Bounds on the magnetization curve of the mixed-spin (1/2, 1) Heisenberg antiferromagnet on a modulated square lattice, J = (1/3, 3/4, 1, 1)

Spins 1/2 (A, B and D sites) and 1 (C sites) sit on an infinite square lattice with a periodic pattern of couplings. Its 2D cell has seven sites (A1, A2, B1, B2, C1, C2, D), and B2(1,0) is B2 shifted by (1,0) cells. Each cell's 14 bonds form four symmetry classes:
class 1, J₁ = 1/3: A1–B2, A1–B2(1,0), A2–B1, A2–B1(1,0) (making chains)
class 2, J₂ = 3/4: A1–C1, A1–C1(1,0), A2–C2, A2–C2(−1,0) (making chains)
class 3, J₃ = 1: C1–C2, C1–C2(−1,0) (making chains)
class 4, J₄ = 1: B1–D, B1–D(−1,0), B2–D(0,−1), B2–D(1,−1) (making one-dimensional strands)
H = Σ J Sᵢ·Sⱼ − h Σ Sᶻᵢ counts each bond once, with ħ = 1. Bound the ground-state energy per site e at every h ≥ 0, and the field h* at which all spins become polarized.

Decimal bounds and ranges are rounded outwards (lower ends down, upper ends up). Gaps and the trial energy's size come from the rounded bounds.

Let c₁, c₂, c₃, c₄ be the mean of ⟨S·S⟩ over each class, and m that of ⟨Sᶻ⟩, which by site letter is m = (2/7)m(A) + (2/7)m(B) + (2/7)m(C) + (1/7)m(D). Then e = (4/21)c₁ + (3/7)c₂ + (2/7)c₃ + (4/7)c₄ − hm. A piece with total spin T has Tᶻ ≤ T, so any rising line under its levels, plotted against T, is an operator inequality in Tᶻ. Averaged over the piece's symmetry copies, it holds for these means in any state. S₁, S₂, … are a piece's spins as listed, and a sum of spins shares its letter with its quantum number.

The bond A1–B2 has levels −3/4, 1/4 at T = 0, 1, so c₁ ≥ max[−3/4, m(A) + m(B) − 3/4].
The bond A1–C1 has levels −1, 1/2 at T = 1/2, 3/2, so c₂ ≥ max[−1, (3/2)m(A) + (3/2)m(C) − 7/4].
The bond C1–C2 has levels −2, −1, 1 at T = 0, 1, 2, so c₃ ≥ max[−2, 2m(C) − 2, 4m(C) − 3].
The bond B1–D likewise gives c₄ ≥ max[−3/4, m(B) + m(D) − 3/4].
(a) On the three-arm star {C1, A1, A1(−1,0), C2}, K = S₂+S₃+S₄ and T = S₁+K give S₁·K = (1/2)T(T+1) − (1/2)K(K+1) − 1. Its lowest level for each T is −2, −3, −1, 2 at T = 0, 1, 2, 3, and Tᶻ averages to 2m(A) + 2m(C). So
  2c₂ + c₃ ≥ max[−3, 4m(A) + 4m(C) − 5, 6m(A) + 6m(C) − 7].
(b) On the four-arm star {D, B1, B1(1,0), B2(0,1), B2(−1,1)}, K = S₂+S₃+S₄+S₅ and T = S₁+K give S₁·K = (1/2)T(T+1) − (1/2)K(K+1) − 3/8. Its lowest level for each T is −1, −3/2, 1 at T = 1/2, 3/2, 5/2, and Tᶻ averages to 4m(B) + m(D). So
  4c₄ ≥ max[−3/2, 10m(B) + (5/2)m(D) − 21/4].
(c) On the square {A1, C2, C1, C1(1,0)} (opposite corners first), K = S₁+S₂, L = S₃+S₄ and T = K+L give K·L = (1/2)T(T+1) − (1/2)L(L+1) − (1/2)K(K+1). Its lowest level for each T is −9/2, −3, −1/2, 3 at T = 1/2, 3/2, 5/2, 7/2, and Tᶻ averages to m(A) + 3m(C). So
  2c₂ + 2c₃ ≥ max[−9/2, (3/2)m(A) + (9/2)m(C) − 21/4, (5/2)m(A) + (15/2)m(C) − 27/4, (7/2)m(A) + (21/2)m(C) − 37/4].

Minimizing e under these, with c₁ ≤ 1/4, c₂ ≤ 1/2, c₃ ≤ 1, c₄ ≤ 1/4, |m(A)| ≤ 1/2, |m(B)| ≤ 1/2, |m(C)| ≤ 1 and |m(D)| ≤ 1/2, gives a broken line:
h | optimal c₁, c₂, c₃, c₄ | optimal m(A), m(B), m(C), m(D) | e ≥
0 to 1 | −3/4, −3/4, −3/2, −3/8 | 1/8, −1/8, 1/8, 1/2 | −31/28 − (3/28)h
1 to 4/3 | −3/8, −3/4, −3/2, −3/8 | 1/2, −1/8, 0, 1/2 | −29/28 − (5/28)h
4/3 to 25/8 | 1/8, −3/4, −3/2, −3/8 | 1/2, 3/8, 0, 0 | −79/84 − (1/4)h
25/8 to 32/9 | 1/8, −1/6, −4/3, −3/8 | 1/2, 3/8, 1/3, 0 | −9/14 − (29/84)h
32/9 to 31/8 | 1/4, −1/6, −4/3, 1/4 | 1/2, 1/2, 1/3, 1/2 | −11/42 − (19/42)h
31/8 to 39/8 | 1/4, −1/8, −3/4, 1/4 | 1/2, 1/2, 1/2, 1/2 | −13/168 − (1/2)h
39/8 to 11/2 | 1/4, 1/10, −3/5, 1/4 | 1/2, 1/2, 3/5, 1/2 | 13/210 − (37/70)h
above 11/2 | 1/4, 1/2, 1, 1/4 | 1/2, 1/2, 1, 1/2 | 29/42 − (9/14)h
As e is concave in h, and its slope is at least −9/14, only the corners need proof, each by a positive combination of the inequalities. For example:
  h = 0: e = (4/21)c₁ + (1/7)(2c₂ + c₃) + (4/7)c₄ + (1/7)(c₂ + c₃) ≥ −1/7 − 3/7 − 3/14 − 9/28 = −31/28
  h = 32/9: e = (4/21)(c₁ − m(A) − m(B)) + (10/189)(c₃ − 2m(C)) + (76/189)(c₄ − m(B) − m(D)) + (37/189)(2c₂ + c₃ − 4m(A) − 4m(C)) + (4/189)(8c₄ − 20m(B) − 5m(D)) + (1/504)(4c₂ + 4c₃ − 3m(A) − 9m(C)) + (11/1512)(4c₂ + 4c₃ − 5m(A) − 15m(C)) ≥ −1/7 − 20/189 − 19/63 − 185/189 − 2/9 − 1/48 − 11/112 = −101/54
  h = 11/2: e = (2/21)(−m(A)) + (17/21)(−m(B)) + (3/14)(−m(D)) + (4/21)(c₁ − m(A) − m(B)) + (1/14)(c₃ − 4m(C)) + (4/7)(c₄ − m(B) − m(D)) + (3/14)(2c₂ + c₃ − 6m(A) − 6m(C)) ≥ −1/21 − 17/42 − 3/28 − 1/7 − 3/14 − 3/7 − 3/2 = −239/84

Trial states give upper bounds. In the cone state the spins have azimuth 0° at A1, 180° at A2, 0° at B1, 180° at B2, 180° at C1, 0° at C2, 180° at D, advancing by 0° and 180° per cell along the axes, and one polar angle θ. So e ≤ −(29/42) sin²θ + (29/42) cos²θ − (9/14)h cos θ, which is least at cos θ = (27/116)h, up to 1.
State 1 has all spins up: c₁ = 1/4, c₂ = 1/2, c₃ = 1, c₄ = 1/4 and m = 9/14, so e ≤ 29/42 − (9/14)h.

The pieces are added one at a time below. Gaps are relative to 0.690, the size of the trial energy at h = 0. The last column is what the inequalities allow once e is at most the trial energy, before that is rounded.
h | e ≥ from bonds | with (a) | with (b) | with (c) | e ≤ | gap | m over its saturated value
0 | −1.572 | −1.358 | −1.143 | −1.108 | −0.690 (cone) | 61% | ≤ 0.52
1 | −1.643 | −1.429 | −1.268 | −1.215 | −0.765 (cone) | 65% | ≤ 0.68
2 | −1.810 | −1.620 | −1.500 | −1.441 | −0.989 (cone) | 66% | ≤ 0.83
3 | −2.024 | −1.834 | −1.750 | −1.691 | −1.363 (cone) | 48% | 0.13 to 0.93
4 | −2.239 | −2.096 | −2.096 | −2.078 | −1.887 (cone) | 28% | 0.35 to 1.00
5 | −2.703 | −2.596 | −2.596 | −2.581 | −2.523 (state 1) | 8.4% | 0.70 to 1.00

Above h = 11/2 the lower bound equals the polarized state's energy, so h* ≤ 11/2. The cone is lower than that state up to h = 116/27. Small tilts εu, with u = 1, −1, 0, 0, −2, 2, 0 on A1, A2, B1, B2, C1, C2, D, do better. As Σ(uᵢ − uⱼ)² is 4, 36, 32 and 0 by class, they change a cell's energy by ε²/2 times hΣSᵢuᵢ² − ΣJSᵢSⱼ(uᵢ − uⱼ)² = 9h − 275/6, which is negative for h < 275/54. So 5.092 ≤ h* ≤ 5.500.